Is there a gap in a qutrit chain with the moves 10 ↔ 20 and 11 ↔ 21 ↔ 22?

Each site of an infinite chain has the states |0⟩, |1⟩, |2⟩, and H = Σhᵢ, where hᵢ acts on 2 consecutive sites as P₁ + P₂ + (1/2)P₃, with orthogonal projectors on
P₁: 2|10⟩ − |20⟩
P₂: 3|11⟩ − 2|21⟩ + |22⟩
P₃: the span of |01⟩, |12⟩
Bound Δ, the infimum of the positive spectrum over all finite defects and domain walls between zero-energy states.

All bounds are rounded outwards (lower ones down, upper ones up). The percentage width comes from the printed bounds, as does the percentage after “at least”, which is rounded down.

The moves conserve the count N(1) + N(2). Up to period 3, the repeating pattern on which no term acts is 0.

Upper bounds. H maps a finite defect in such patterns only to other shapes and positions of it, and any positive level among these is at least Δ. A search of hundreds of defects for low levels gave these examples:
- …000 11 000…, …000 21 000…, …000 22 000… and …000 12 000… form a closed class, which stays in place. On it 70H = [[136,−30,15,−28], [−30,76,−38,0], [15,−38,19,0], [−28,0,0,84]]. Here there is 1 zero mode, and the next level is at most 0.9019, a root of 140x³ − 630x² + 869x − 374.
- …000 1 000… and …000 2 000… form a closed class, which stays in place. On it 10H = [[13,−4], [−4,2]]. Here the lowest level is (15 − √185)/20 ≤ 0.06993.
- …000 111 000… belongs to a closed class of 8 shapes, which stays in place. Here the lowest level is at most 0.0314118.

On 3 sites, h₁+h₂ splits the strings on which it acts into connected classes:
001: 1/2
010 020: [[13,−4], [−4,2]]/10, characteristic polynomial 10x² − 15x + 1, eigenvalues (15 − √185)/20, (15 + √185)/20
011 021 022: [[16,−6,3], [−6,4,−2], [3,−2,1]]/14, characteristic polynomial x(28x² − 42x + 5), eigenvalues 0, (21 − √301)/28, (21 + √301)/28
012: 1
100 200 (and 1 more with this spectrum): [[4,−2], [−2,1]]/5, eigenvalues 0, 1
101 201: [[13,−4], [−4,7]]/10, eigenvalues 1/2, 3/2
110 120 210 220: [[101,−28,−30,15], [−28,49,0,0], [−30,0,76,−38], [15,0,−38,19]]/70, characteristic polynomial x(140x³ − 490x² + 494x − 139), eigenvalues 0, 0.474, 1.07, 1.95
111 112 121 122 211 212 221 222: [[18,0,−6,3,−6,0,3,0], [0,16,0,0,0,−6,0,3], [−6,0,11,−2,0,0,0,0], [3,0,−2,8,0,0,0,0], [−6,0,0,0,13,0,−8,3], [0,−6,0,0,0,11,0,−2], [3,0,0,0,−8,0,5,−2], [0,3,0,0,3,−2,−2,2]]/14, eigenvalues 0.00129, 0.0308, 0.468, 1/2 (×2), …

Lower bounds. Let εₘ be the least nonzero level of m consecutive terms with open ends. Terms more than 1 apart commute, so their products are ≥ 0, and ‖h‖ ≤ 1. Squaring the block and adding its translates, as Knabe did, then gives Δ ≥ (mεₘ − 1)/(m − 1), which no length below makes positive. More flexibly, a semidefinite program makes Σᵢⱼhᵢhⱼ/(m − |i − j|) − γΣhᵢ/m + Y⊗1 − 1⊗Y ≥ 0 on the block, where Y acts on the excited states of m − 1 terms, within each class of strings that they connect. Over all translates Y cancels and only distant products are missing, so H² ≥ γH and Δ ≥ γ.
m | largest matrix | εₘ ≥ | in the class of | unknowns in Y | γ | seconds
2 | 8 | 0.00129 | 111 | 4 | fails (≈ −0.88) | 0.02
3 | 16 | 0.00186 | 0111 | 55 | 0.0281 | 0.1
4 | 32 | 0.00186 | 00111 | 286 | 0.0314117 | 0.3
5 | 64 | 0.00186 | 000111 | – | not run | 0.09
6 | 128 | 0.00186 | 0000111 | – | not run | 0.2
7 | 256 | 0.00186 | 00000111 | – | not run | 0.6

What mattered at m = 4. Each version of that inequality is limited by a worst block state (uncertified), whose products at distance 0, 1, … add up to about the best γ, in units of its energy. With Y = 0 it has ≈0, 15, 54, 31% of its energy on successive terms (averaged over degenerate states), whereas Y forces equal shares.
version | % of its energy in the leading parts of h | products by distance | γ
Y = 0 | P₂: 81, P₃: 19 | 0.903, −1.301, 0.177, ≈0 | none
no products beyond distance 1 | P₃: 56, P₂: 43, P₁: 1 | 0.719, −0.891 | none
full | P₂: 50, P₃: 48, P₁: 2 | 0.7580, −0.8741, 0.1450, 0.0025 | 0.0314117

So 0.0314117 ≤ Δ ≤ 0.0314118, a width of under 0.001% of the upper bound. The level ε₇ ≤ 0.00187, with ≈0, ≈0, ≈0, ≈0, 17, 49, 34% of its energy on successive terms (averaged over its degenerate states), lies at least 94% below Δ: the ends put it inside the bulk gap.